Lattice gas on the bcc lattice, with a hard core, V₂, V₃ and V₅

The infinite bcc lattice consists of the integer points (x, y, z) with all three coordinates even or all odd, with metric R² = x² + y² + z². Each site has an occupation n = 0 or 1, and H = Σ V nᵢnⱼ, counting each pair once, with couplings labelled by symmetry class. No two particles may form a pair of class 1.

class | R² | example | pairs per site
1 | 3 | (0,0,0) to (1,1,1) | 4
2 | 4 | (0,0,0) to (2,0,0) | 3
3 | 8 | (0,0,0) to (2,2,0) | 6
5 | 12 | (0,0,0) to (2,2,2) | 4

Bound the least energy per site E₀ at each density θ from 0 to 1/4, for (V₂, V₃, V₅) = (5, 5, 1).

With spatial averages θ = ⟨n⟩ and P = ⟨nᵢnⱼ⟩, the energy per site is E = 3V₂P₂ + 6V₃P₃ + 4V₅P₅. An inequality that holds in every state of a small cluster can be averaged over all the cluster's symmetry images. That makes it a linear constraint on these moments in any configuration, periodic or not. Below, a, b, c, … are the values on a cluster's sites, in order, and brackets give the classes of their pairs. Coexisting domains of two structures attain the chord between their points (θ, E). Kanamori's method proves a chord to be E₀ by writing E minus the chord as a sum of nonnegative terms.

For (5, 5, 1), E = 15P₂ + 30P₃ + 4P₅. A search of periodic cells suggests these structures, with moments (θ, P₂, P₃, P₅):
I: the empty lattice; (0, 0, 0, 0); E = 0
II: particles only where 4x − y + 2z ≡ 0 mod 9 (9-site cell, space group R-3); (1/9, 0, 0, 0); E = 0
III: particles only where 2x − y + 5z ≡ 0 mod 16 (8-site cell, space group C2/m); (1/8, 0, 0, 1/32); E = 1/8
IV: particles only where 2x + z ≡ 0 mod 5 (5-site cell, space group I4/m); (1/5, 1/15, 0, 0); E = 1
V: particles only at (1,3,−1), (0,0,0), (2,0,0), (4,0,0), (4,2,0), (4,4,0), (1,3,1), (4,4,2), (1,−1,3), (−1,1,3), (1,1,3), (3,1,3), (1,3,3), (4,4,4), with periods (6,0,0), (0,6,0), (0,0,6) (54-site cell, space group P4₂/nmc); (7/27, 1/9, 4/81, 1/27); E = 89/27

Chord I–II is exact, as E = 15P₂ + 30P₃ + 4P₅ ≥ 0.
On the 9-site cluster a (0,0,0), b (2,0,0), c (0,2,0), d (2,2,0), e (1,1,1), f (0,0,2), g (2,0,2), k (0,2,2), l (2,2,2) [ae, be, ce, de, ef, eg, ek, el excluded; ab, ac, af, bd, bg, cd, ck, dl, fg, fk, gl, kl in class 2; ad, ag, ak, bc, bf, bl, cf, cl, dg, dk, fl, gk in 3; al, bk, cg, df in 5], the integer N = a+b+c+d+e+f+g+k+l has ⟨N⟩ = 9θ and ⟨N²⟩ = 9θ + 24P₂ + 24P₃ + 8P₅, so (N−1)(N−2) ≥ 0 gives L₁ = 1 − 9θ + 12P₂ + 12P₃ + 4P₅ ≥ 0.
Chord II–III is exact, as E − (9θ − 1) = L₁ + 3P₂ + 18P₃ ≥ 0.
On the 15-site cluster a (1,1,−1), b (0,0,0), c (2,0,0), d (0,2,0), e (2,2,0), f (1,−1,1), g (−1,1,1), k (1,1,1), l (3,1,1), m (1,3,1), o (0,0,2), p (2,0,2), r (0,2,2), s (2,2,2), t (1,1,3), add these lines, whose means follow the arrows:
  −(a + b + c + d + e + f + g + l + m + o + p + r + s + t) − 2k → −16θ
  ak + bc + bd + bo + ce + cp + de + dr + es + fk + gk + kl + km + kt + op + or + ps + rs → 18P₂
  af + ag + al + am + be + bp + br + cd + co + cs + do + ds + ep + er + fg + fl + ft + gm + gt + lm + lt + mt + os + pr → 24P₃
Over 517 allowed states the least sum is −2, so L₂ = 1 − 8θ + 9P₂ + 12P₃ ≥ 0.
Chord III–IV is exact, as E − ((35/3)θ − 4/3) = L₁ + (1/3)L₂ + 14P₃ ≥ 0.
On the centred tetrahedron a (0,0,0), b (2,2,0), c (1,1,1), d (2,0,2), e (0,2,2) [ac, bc, cd, ce excluded; ab, ad, ae, bd, be, de in 3], N = a+b+c+d+e has ⟨N⟩ = 5θ and ⟨N²⟩ = 5θ + 12P₃, so (N−1)(N−2) ≥ 0 gives L₃ = 1 − 5θ + 6P₃ ≥ 0.
On the sites of L₁, N = a+b+c+d+2e+f+g+k+l has ⟨N⟩ = 10θ and ⟨N²⟩ = 12θ + 24P₂ + 24P₃ + 8P₅, so (N−2)(N−3) ≥ 0 gives L₄ = 3 − 19θ + 12P₂ + 12P₃ + 4P₅ ≥ 0.
On the sites of L₂, add:
  −2(a + f + g + l + m + t) − 9(b + c + d + e + o + p + r + s) − 18k → −102θ
  4(bc + bd + bo + ce + cp + de + dr + es + op + or + ps + rs) + 2(ak + fk + gk + kl + km + kt) → 60P₂
  3(be + bp + br + cd + co + cs + do + ds + ep + er + os + pr) → 36P₃
  2(bs + cr + dp + eo) → 8P₅
Over 517 allowed states the least sum is −18, so L₅ = 9 − 51θ + 30P₂ + 18P₃ + 4P₅ ≥ 0.
On a cluster of 17 sites, optimized weights (not listed), checked on all 1,570 allowed states, give L₆ = 31 − 180θ + 105P₂ + 78P₃ + 24P₅ ≥ 0.
Chord IV–V is not proved: E − ((155/4)θ − 1903/276) = (787/276)L₃ + (205/276)L₄ + (35/276)L₅ + (1/46)L₆ ≥ 0 falls 10/69 short, at moments (17/69, 19/207, 8/207, 2/69) for which no structure was found.

So at chemical potential μ the ground state has θ = 1/9 for 0 < μ < 9 and θ = 1/8 for 9 < μ < 35/3. This leaves out the structures next to an unproved chord. A linear program at fixed θ also bounds E₀, starting from the range that the one-site moment leaves each term alone (Fréchet's inequalities). The table gives its bound at the θ of II, III and IV as larger clusters are admitted, and the worst gap there, relative to |E| = 1 of IV.

θ | 1/9 | 1/8 | 1/5 | gap
each term alone (Fréchet) | 0 | 0 | 0 | 100%
plus L on ≤ 5 sites | 0 | 0 | 0 | 100%
plus L on ≤ 9 sites | 0 | 1/8 | 4/5 | 20%
plus L on ≤ 15 sites | 0 | 1/8 | 1 | 0
plus L on ≤ 17 sites | 0 | 1/8 | 1 | 0

The searches whose results were kept took 0.8 s, with candidate clusters and inequalities already listed.